Density-matrix conditions for a C₉H₉ cation with one square in the Hubbard model

The neutral parent is C₉H₉, with the SMILES [CH2]C(=C)C=CC1=CC=C1. Its nine carbons, numbered in that order, have one π orbital each, and the nine bonds are 1–2–3, 4–5–6–7–8–9, 2–4 and 6–9. The Hamiltonian is H = −t Σ hᵢⱼ + U Σ nᵢ↑nᵢ↓, where hᵢⱼ = Σσ (c†ᵢσ cⱼσ + h.c.) hops along a bond. Here t = 1 and U = 8, so energies are in units of t.

We bound E₀, the lowest energy of this finite lattice model with eight π electrons and any spin, by minimizing ⟨H⟩ under conditions that every two-electron density matrix obeys. The dual solutions are verified in interval arithmetic.

Bounds are rounded outwards (lower ones down, upper ones up). Gaps, gains and their percentages come from the printed numbers.

The Hückel levels are ±2.205, ±1.804, ±0.941 and 0 (three times), so eight free electrons leave an open shell, with two in the three orbitals at 0. The best determinant found, with Sᶻ = 2, gives E₀ ≤ −3.246 and a Lanczos vector of spin 1 over 15,876 determinants gives E₀ ≤ −4.288, a correlation energy of 1.042.

Averaged over spin rotations and the four permutations of the atoms that preserve H, the one- and two-electron density matrices have 840 distinct entries, which fix ⟨H⟩ and are tied by ⟨Σnᵢ⟩ = 8 and ⟨c†c(Σnᵢ − 8)⟩ = 0. Condition D asks for ⟨A†A⟩ ≥ 0 for every combination A of products cc, which gives blocks of 45 singlet and 36 triplet pairs. Alone, it lets all 28 electron pairs take the ground state of two electrons with the one-body terms divided by 7. That energy is at least −0.5750 for a singlet and −0.5727 for a triplet, so E₀ ≥ 28×(−0.5750) = −16.1000. This puts 5.67 electrons in one orbital.

Q does the same for c†c†, and G for c†c less a constant, with 81 charge and 81 spin operators. T1 and T2 ask for ⟨A†A + AA†⟩ ≥ 0 with A made of ccc or of c†cc, in which three-electron terms cancel; T2 has 729 spin-½ and 324 spin-3/2 operators. Symmetry splits the blocks further.

conditions | largest block | seconds | E₀ ≥ | gap/correlation energy
DQ | 30 | 0.6 | −7.356 | 294%
DG | 51 | 1.6 | −5.687 | 134%
DQG | 51 | 1.9 | −5.419 | 109%
DQG + T1 | 126 | 6.0 | −4.903 | 59%
DQG + T2 terms within a bond | 51 | 1.9 | −5.349 | 102%
DQG + T2 terms on any two atoms | 139 | 3.4 | −4.922 | 61%
DQG + T1 + T2 | 385 | 55 | −4.576 | 28%

The optima found violate the missing conditions by these lowest eigenvalues, for A with a unit vector of coefficients over distinct products of spin orbitals.

optimum | Q (singlet, triplet) | G (charge, spin) | T1 (spin ½, 3/2) | T2 (spin ½, 3/2)
D | −2.9, −2.9 | −10, −17 | −3.0, −3.0 | −17, −17
DQ | imposed | −0.59, −0.68 | −0.17, −0.10 | −0.73, −0.75
DG | −0.049, −0.029 | imposed | −0.10, −0.040 | −0.14, −0.096
DQG | imposed | imposed | −0.11, −0.040 | −0.13, −0.083
DQG + T1 | imposed | imposed | imposed | −0.054, −0.060

A most violated T2 operator at the DQG optimum has 0.1%, 53.3% and 46.6% of its weight on one, two and three atoms. Of the 0.843 that T1 and T2 gain together, T1 alone brings 61% and T2 within bonds 8%. Taking one block out of DQG lowers its unrounded bound by 1.372 for D's singlets, 0.412 for G's spin block, 0.263 for Q's singlets, 0.078 for G's charge block and 0.019 for D's triplets, and by under 0.001 for Q's triplets. Some of the uncertified optimal moments compare with the symmetry-averaged trial state's as follows.

moment | DQ | DQG | all five | trial state
⟨n₁⟩ | 0.908 | 0.925 | 0.938 | 0.952
⟨n₂⟩ | 0.882 | 0.866 | 0.884 | 0.868
⟨n₄⟩ | 0.886 | 0.882 | 0.853 | 0.801
⟨n₅⟩ | 0.878 | 0.880 | 0.855 | 0.805
⟨n₆⟩ | 0.874 | 0.860 | 0.831 | 0.800
⟨n₁↑n₁↓⟩ | 0.006 | 0.008 | 0.015 | 0.014
⟨n₂↑n₂↓⟩ | 0.015 | 0.026 | 0.043 | 0.041
⟨n₄↑n₄↓⟩ | 0.008 | 0.017 | 0.028 | 0.025
⟨n₅↑n₅↓⟩ | 0.012 | 0.020 | 0.029 | 0.028
⟨n₆↑n₆↓⟩ | 0.008 | 0.020 | 0.031 | 0.032
⟨h₁₂⟩ | 0.988 | 0.748 | 0.706 | 0.656
⟨h₂₄⟩ | 0.741 | 0.726 | 0.731 | 0.730
⟨h₄₅⟩ | 1.104 | 0.826 | 0.856 | 0.891
⟨h₅₆⟩ | 0.965 | 0.779 | 0.789 | 0.816
⟨h₆₇⟩ | 0.678 | 0.643 | 0.642 | 0.596
⟨S₁·S₂⟩ | −0.772 | −0.358 | −0.316 | −0.309
⟨S₂·S₄⟩ | −0.368 | −0.237 | −0.207 | −0.188
⟨S₄·S₅⟩ | −0.853 | −0.345 | −0.321 | −0.283
⟨S₅·S₆⟩ | −0.641 | −0.283 | −0.238 | −0.211
natural occupation 3 | 1.776 | 1.395 | 1.374 | 1.353
natural occupation 4 | 0.787 | 0.832 | 0.901 | 1.000
natural occupation 5 | 0.760 | 0.807 | 0.864 | 1.000
natural occupation 6 | 0.482 | 0.724 | 0.602 | 0.562

As U varies, the first three rungs give these lower bounds.

U | best determinant | trial spin | E₀ ≤ | DQ | DG | DQG | last gap/correlation energy
−4 | −20.059 | 0 | −20.783 | −112.911 | −21.171 | −21.081 | 41%
1 | −8.370 | 1 | −8.488 | −8.914 | −8.582 | −8.556 | 58%
2 | −6.960 | 1 | −7.363 | −8.401 | −7.651 | −7.587 | 56%
4 | −4.891 | 1 | −5.809 | −7.841 | −6.545 | −6.395 | 64%
8 | −3.246 | 1 | −4.288 | −7.356 | −5.687 | −5.419 | 109%
16 | −2.627 | 1 | −3.241 | −7.023 | −5.224 | −4.850 | 262%